Rabi model with a Stark term: lowest level of a sector

A doublet (σz = ±1, σ₊ = σ₋† = |↑⟩⟨↓|) couples to an untruncated oscillator a. In units of a's quantum,
H = a†a + σz + 0.5σz a†a + 1.5(a + a†)(σ₊ + σ₋).
Enclose the lowest energy E among the states that H connects to |0,↓⟩ (no quanta).

Bounds are rounded outwards (lower ones down, upper ones up). Gaps, misses and percentage errors come from the printed numbers.

aσ₊ annihilates |0,↓⟩, and a†σ₊ and a†σ₋ alternately generate |0,↓⟩, |1,↑⟩, |2,↓⟩, |3,↑⟩, |4,↓⟩, …. In this chain d(n) = ⟨n|H|n⟩ and β(n) = ⟨n−1|H|n⟩², counting sites from 0.
|2j,↓⟩: d(2j) = 2j − 1 − 0.5(2j) = j − 1, β(2j) = 2.25(2j).
|2j+1,↑⟩: d(2j+1) = (2j+1) + 1 + 0.5(2j+1) = 3j + 2.5, β(2j+1) = 2.25(2j+1).
Thus d = −1, 2.5, 0, 5.5, 1, 8.5, 2, 11.5, … and β = 0, 2.25, 4.5, 6.75, 9, 11.25, 13.5, 15.75, ….

For any weight q > 0, a link can lower the energy by at most qψ(n)² + (β/q)ψ(n−1)², by a completed square. So H ≥ diag R, with R(n) = d(n) − q(n) − β(n+1)/q(n+1) and q(0) = 0. The weights q(2j) = 0.5(2j) and q(2j+1) = 1.2(2j+1) give
R(2j) = j − 1 − 0.5(2j) − 1.875 = −2.875,
R(2j+1) = 3j + 2.5 − 1.2(2j+1) − 4.5 = 0.6j − 3.2.
So R = −2.875, −3.2, −2.875, −2.6, −2.875, … and E ≥ R(1) = −3.2.

Now keep sites 0 to 12 exact. For the tail, q(2j) = 0.4(2j) and q(2j+1) = 1.2(2j+1) give
R(2j) = j − 1 − 0.4(2j) − 1.875 = 0.2j − 2.875,
R(2j+1) = 3j + 2.5 − 1.2(2j+1) − 5.625 = 0.6j − 4.325.
Beyond site 12, R(n) ≥ R(14) = −1.475 ≥ x = −2.768, so there the pivots of H − x, eliminated inwards by p(n) = d(n) − x − β(n+1)/p(n+1), are at least q(n). From q(13) = 15.6, rounding down:
p(12): 7.768 − 29.25/15.6 → 5.893
p(11): 20.268 − 27/5.893 → 15.686
p(10): 6.768 − 24.75/15.686 → 5.19
p(9): 17.268 − 22.5/5.19 → 12.932
p(8): 5.768 − 20.25/12.932 → 4.202
p(7): 14.268 − 18/4.202 → 9.984
p(6): 4.768 − 15.75/9.984 → 3.19
p(5): 11.268 − 13.5/3.19 → 7.036
p(4): 3.768 − 11.25/7.036 → 2.169
p(3): 8.268 − 9/2.169 → 4.118
p(2): 2.768 − 6.75/4.118 → 1.128
p(1): 5.268 − 4.5/1.128 → 1.278
p(0): 1.768 − 2.25/1.278 → 0.007
All are positive, so E ≥ −2.768. The state ψ = (23, −27, 50, −32, 44, −21, 24, −10, 10, −3, 3, −1, 1) has Σψ² = 7955 and Σdψ² = −529 + 1822.5 + 5632 + 1936 + 3748.5 + 1152 + 1150 + 300 + 130.5 + 36 + 17.5 + 5 = 15401, and the links subtract 2(Σ|ψ(n−1)ψ(n)|√β(n)) ≥ 37403.5, so ⟨H⟩ ≤ (15401 − 37403.5)/7955 ≤ −2.765.

The coupling lowers the level by S = d(0) − E ≈ 1.77. Each row is a separate certificate, whose pivots keep more digits than the worked ones.
last site kept | lower (pivots) | upper (chain cut there) | gap/S | time
1 | −3.91 | −1.55 | 1.3 | 2 ms
3 | −3.18 | −2.31 | 0.49 | 3 ms
6 | −2.794 | −2.702 | 0.052 | 3 ms
9 | −2.7693 | −2.7630 | 0.0036 | 4 ms
13 | −2.767025 | −2.766992 | 1.9e-5 | 3 ms
17 | −2.767014874 | −2.767014827 | 2.7e-8 | 4 ms

The bound −3.2 misses by 24% of S, of which 92.3% is ⟨R⟩ − R(1) and 7.7% the dropped squares. Uncertified, ⟨a†a⟩ ≈ 3.01 and ⟨σz⟩ ≈ −0.428.

Second-order perturbation theory about site 0 gives −1 − 2.25/3.5 ≈ −1.6429, which is too high by 64% of S. Fourth order adds (2.25/3.5²)(2.25/3.5 − 4.5/1) ≈ −0.7085, and the sum, −2.3514, is too high by 23% of S. Without the odd links (rotating-wave approximation) the lowest level is in the pair |1,↑⟩, |2,↓⟩, at 1.25 − √(1.25² + 4.5) ≈ −1.2122, which is too high by 88% of S.

With the couplings scaled by λ, new round weights, and the miss and S taken from each row's upper bound:
λ | bound from the least R | E | its miss/S
0.25 | −1.0938 | [−1.0433, −1.0432] | 117%
0.5 | −1.375 | [−1.225, −1.224] | 67%
1.5 | −18.38 | [−5.75, −5.74] | 267%
2 | −16.10 | [−9.95, −9.94] | 69%
3 | −38.6 | [−22.0, −21.9] | 80%